The 3dπ level of OLi¹⁰⁺ at R = 1 bohr

An electron in ℝ³ has H = −½Δ − 8/r_A − 3/r_B in atomic units, with A and B fixed 1 apart. In ξ = r_A+r_B and η = r_B−r_A, 3dπ has axial angular momentum m = 1, no node in ξ and one node in η. We enclose the 3dπ eigenvalue E.

Bounds are rounded outwards (lower ones down, upper ones up). Gaps and percentages come from the printed numbers, unless stated otherwise.

At R = 0 the level is the 3d state of charge 11, at −121/18. 2pπ and 3dπ never cross, so at large R they end at −8 (n = 2 on A) and −32/9 (n = 3 on A), 3dπ with parabolic numbers n₁ = 0, n₂ = 1.

With E = −2p², 2r_Ar_B(H−E) splits into
X = −∂(ξ²−1)∂ + 1/(ξ²−1) + p²(ξ²−1) − 11ξ on ξ > 1 and Y = −∂(1−η²)∂ + 1/(1−η²) + p²(1−η²) − 5η on |η| < 1.
Let α be X's lowest eigenvalue, and β Y's second. Both grow with p, and they cancel at the p of 3dπ. So any p and λ with α ≥ λ ≥ −β prove E ≥ −2p², and the reverse inequalities prove the reverse.

For a lower bound take p = 1.83 and λ = −8.3, and put ν = 11/2p = 550/183 and x = 3.66(ξ−1). Expand in Laguerre functions, f = √x e^(−x/2) Σ cₖLₖ⁽¹⁾(x), whose squared norms go as the binomials C(k+1,1). X is the diagonal 7.32(k+1) − ν(ν−1) − 11, plus D†D with D = x d/dx + x/2 − 367/183, minus 1.83/(x+7.32). D†D is a sum of squares that link neighbouring k. The last term is −1/4 plus more squares, since f²x/(x+7.32) is the minimum of (f−d)² + xd²/7.32 over a second series d with coefficients dₖ. Dropping the squares that reach k ≥ 2 can only lower X + 8.3. It leaves a diagonal tail ≥ 12.9 and this form, exact in the proof and rounded here:
−1.657c₀² + 11.33c₁² + (1.505c₀ + 2c₁)² + 0.25(c₀ − d₀)² + 0.5(c₁ − d₁)² + 0.06831(d₀ − d₁)².
Gaussian elimination, here and below on the exact form, gives the pivots 0.318 (d₀), 0.663 (c₀), 0.549 (d₁), 2.03 (c₁). Each negative one counts an eigenvalue under λ, and with no negative pivot, α ≥ −8.3.

On series Σ (2l+1)uₗPₗ⁽¹⁾(η) of associated Legendre functions, Y − 8.3 has the form Σ C(l+1,2)[(2l+1)(l²+l−13.3)uₗ² + 5(l+2)(uₗ−uₗ₊₁)² + 3.3489(l+2)(l+3)(uₗ−uₗ₊₂)²/(2l+3)]. Dropping the squares that reach l ≥ 6 leaves a tail ≥ 28.7 and this symmetric 5×5 band matrix:
l | diagonal | to l+1 | to l+2 | pivot
1 | −10.86 | −15 | −8.037 | −10.9
2 | −5.795 | −60 | −28.70 | 14.9
3 | 230.4 | −150 | −66.98 | 76.1
4 | 1082 | −300 | – | 243
5 | 3122 | – | – | 1973
With one negative pivot, β ≥ 8.3 and E ≥ −2(1.83)² ≥ −6.70.

For an upper bound keep every square, but set the coefficients with k ≥ 2 or l ≥ 6 to zero, which can only raise α and β. At p = 1.81, λ = −8.35 and ν = 550/181, X + 8.35 gives
−1.855c₀² + 10.77c₁² + (1.539c₀ + 2c₁)² + 2(0.5387c₁)² + 0.25(c₀ − d₀)² + 0.5(c₁ − d₁)² + 0.06906(d₀ − d₁)² + 0.2072d₁²,
which is about −0.74 at (d₀, c₀, d₁, c₁) = (4, 5, 0, −1), so α < −8.35. Y − 8.35 gives Σ C(l+1,2)[(2l+1)(l²+l−13.35)uₗ² + 5(l+2)(uₗ−uₗ₊₁)² + 3.2761(l+2)(l+3)(uₗ−uₗ₊₂)²/(2l+3)]:
l | diagonal | to l+1 | to l+2 | pivot
1 | −11.19 | −15 | −7.863 | −11.2
2 | −7.169 | −60 | −28.08 | 12.9
3 | 226.7 | −150 | −65.52 | 43.2
4 | 1202 | −300 | – | −391
5 | 3849 | – | – | 4968
With 2 negative pivots, β < 8.35 and E < −6.55.

Keeping N Laguerre and L Legendre terms, and tuning p, gives these bounds on E. The spreads are the distances between the two bounds on α, and on β, at the true p.
N | L | α spread | β spread | lower | upper | gap/(−E) | time
0 | 0 | – | – | −17.6 | none | – | 6 ms
2 | 3 | 0.02 | 2 | −7.66 | −6.50 | 18% | 7 ms
2 | 5 | 0.02 | 0.02 | −6.628 | −6.600 | 0.42% | 7 ms
3 | 7 | 8×10⁻⁵ | 2×10⁻⁵ | −6.604918 | −6.604854 | 0.00097% | 8 ms
4 | 9 | 2×10⁻⁶ | 6×10⁻⁹ | −6.6048720 | −6.6048708 | 1.8×10⁻⁵% | 7 ms
5 | 9 | 8×10⁻⁸ | 6×10⁻⁹ | −6.604871278 | −6.604871219 | 8.9×10⁻⁷% | 8 ms
The first row, with no squares, solves 4p + 5.5/p − 30.25/p² = 10.25. With long cuts but one whole group of squares omitted, the bound is −11.5 without 5(1−η) (74% too low), −8.71 without p²(1−η²) (32% too low), −7.54 without D†D (14% too low) and −6.647 without the differences of the dₖ (0.64% too low).

Uncertified, the eigenfunctions of X and Y for 3dπ have ⟨ξ⟩ = 1.795, ⟨ξ²⟩ = 3.496, ⟨η⟩ = −0.093 and ⟨η²⟩ = 0.337. So ⟨1/r_A⟩ = 2(1.795 − 0.093)/(3.496 − 0.337) = 1.08, ⟨1/r_B⟩ = 2(1.795 + 0.093)/(3.496 − 0.337) = 1.20. Their unrounded values give ⟨−½Δ⟩ = 5.60 and, by the virial theorem, dE/dR = 1.0.

Going through the united atom's n = 3 shell, cuts that reach a gap of 0.01% before rounding give:
level | ξ, η nodes | p | N | L | E
3sσ | 2, 0 | 1.6 | 5 | 6 | [−4.9920, −4.9918]
3pσ | 1, 1 | 1.7 | 4 | 7 | [−6.0864, −6.0862]
3pπ | 1, 0 | 1.6 | 3 | 6 | [−5.3280, −5.3276]
3dσ | 0, 2 | 2.1 | 3 | 8 | [−9.0905, −9.0903]
3dπ | 0, 1 | 1.8 | 3 | 6 | [−6.6054, −6.6048]
3dδ | 0, 0 | 1.7 | 3 | 5 | [−5.7366, −5.7363]
This proves 3dσ < 3dπ < 3pσ < 3dδ < 3pπ < 3sσ.